A particle on a graph of six sites and seven bonds with three leads

A particle hops with amplitude −1 along the bonds 1–2, 1–3, 2–3, 2–4, 3–4, 4–5, 4–6, and along semi-infinite chains: one at site 3 and two at site 5. The graph's sites have energies ε, and the chains' sites 0. Is the bottom of the spectrum, E₀, a bound state below the band edge −2?
  (a) ε = (1, 1, 0, 0, 1, 0)
  (b) ε = (0, 0, 0, 0, 0, 0)
  (c) ε = (1, 0, 0, 0, 0, 1)
  (d) ε = (1, 0, 0, 1, 0, 0)

Bounds are rounded outwards (lower ones down, upper ones up). Percentages come from the rounded numbers as printed.

(a) No hopping is positive, so for any positive ψ, H minus the ratios Hψ/ψ is a sum of squares. The least ratio is therefore a lower bound, even if ψ is not normalizable. Let ψ change by a factor x with each step out along a chain, where the ratio is then −x − 1/x. With x = 1/2 and ψ = (14, 20, 30, 28, 11, 11), Hψ on the graph is
  14 − 20 − 30 = −36, 20 − 14 − 30 − 28 = −52, −14 − 20 − 28 − 15 = −77, −20 − 30 − 11 − 11 = −72, 11 − 28 − 11 = −28, −28
The least ratio is −13/5 there and −5/2 outside, so E₀ ≥ −13/5 = −2.6.

For an upper bound, take x = 1/2 and ψ = (4, 6, 9, 8, 3, 3). A chain at site i has the amplitudes ψᵢx, ψᵢx², …, which add ψᵢ²x²/(1 − x²) to the squared norm and −2ψᵢ²x/(1 − x²) to the energy. Over the chains Σψᵢ² = 99, so ⟨H⟩ = [−2(24 + 36 + 54 + 48 + 72 + 24 + 24) + 16 + 36 + 9 − 99·(4/3)]/[215 + 99·(1/3)] = −635/248 ≤ −2.5604. As that is below −2, the particle binds.

Hence −2.6 ≤ E₀ ≤ −2.5604, a gap of 7.1% of the trial state's binding energy (2.5604 − 2 = 0.5604). Numerically (uncertified) E₀ ≈ −2.5629, so the lower bound has 94% of the slack.

(b) With x = 2/5 and ψ = (19, 26, 29, 27, 13, 10), Hψ is
  −26 − 29 = −55, −19 − 29 − 27 = −75, −19 − 26 − 27 − 58/5 = −418/5, −26 − 29 − 13 − 10 = −78, −27 − 52/5 = −187/5, −27
The least ratio is −55/19 there and −29/10 outside, so E₀ ≥ −29/10 = −2.9.

For an upper bound, take x = 2/5 and ψ = (6, 8, 9, 8, 4, 3). Over the chains Σψᵢ² = 113, so ⟨H⟩ = [−2(48 + 54 + 72 + 64 + 72 + 32 + 24) − 113·(20/21)]/[270 + 113·(4/21)] = −8816/3061 ≤ −2.8801. As that is below −2, the particle binds.

Hence −2.9 ≤ E₀ ≤ −2.8801, a gap of 2.3% of the trial state's binding energy (2.8801 − 2 = 0.8801). Numerically E₀ ≈ −2.8815, so the lower bound has 93% of the slack.

(c) With x = 3/7 and ψ = (13, 23, 26, 25, 13, 7), Hψ is
  13 − 23 − 26 = −36, −13 − 26 − 25 = −64, −13 − 23 − 25 − 78/7 = −505/7, −23 − 26 − 13 − 7 = −69, −25 − 78/7 = −253/7, 7 − 25 = −18
The least ratio is −64/23 there and −58/21 outside, so E₀ ≥ −64/23 ≥ −2.7827.

For an upper bound, take x = 3/7 and ψ = (4, 7, 8, 8, 4, 2). Over the chains Σψᵢ² = 96, so ⟨H⟩ = [−2(28 + 32 + 56 + 56 + 64 + 32 + 16) + 16 + 4 − 96·(21/20)]/[213 + 96·(9/40)] = −3244/1173 ≤ −2.7655. As that is below −2, the particle binds.

Hence −2.7827 ≤ E₀ ≤ −2.7655, a gap of 2.2% of the trial state's binding energy (2.7655 − 2 = 0.7655). Numerically E₀ ≈ −2.7677, so the lower bound has 87% of the slack.

(d) With x = 1/2 and ψ = (15, 25, 29, 21, 13, 9), Hψ is
  15 − 25 − 29 = −39, −15 − 29 − 21 = −65, −15 − 25 − 21 − 29/2 = −151/2, 21 − 25 − 29 − 13 − 9 = −55, −21 − 13 = −34, −21
The least ratio is −55/21 there and −5/2 outside, so E₀ ≥ −55/21 ≥ −2.6191.

For an upper bound, take x = 1/2 and ψ = (4, 6, 7, 5, 3, 2). Over the chains Σψᵢ² = 67, so ⟨H⟩ = [−2(24 + 28 + 42 + 30 + 35 + 15 + 10) + 16 + 25 − 67·(4/3)]/[139 + 67·(1/3)] = −1249/484 ≤ −2.5805. As that is below −2, the particle binds.

Hence −2.6191 ≤ E₀ ≤ −2.5805, a gap of 6.6% of the trial state's binding energy (2.5805 − 2 = 0.5805). Numerically E₀ ≈ −2.5847, so the lower bound has 89% of the slack.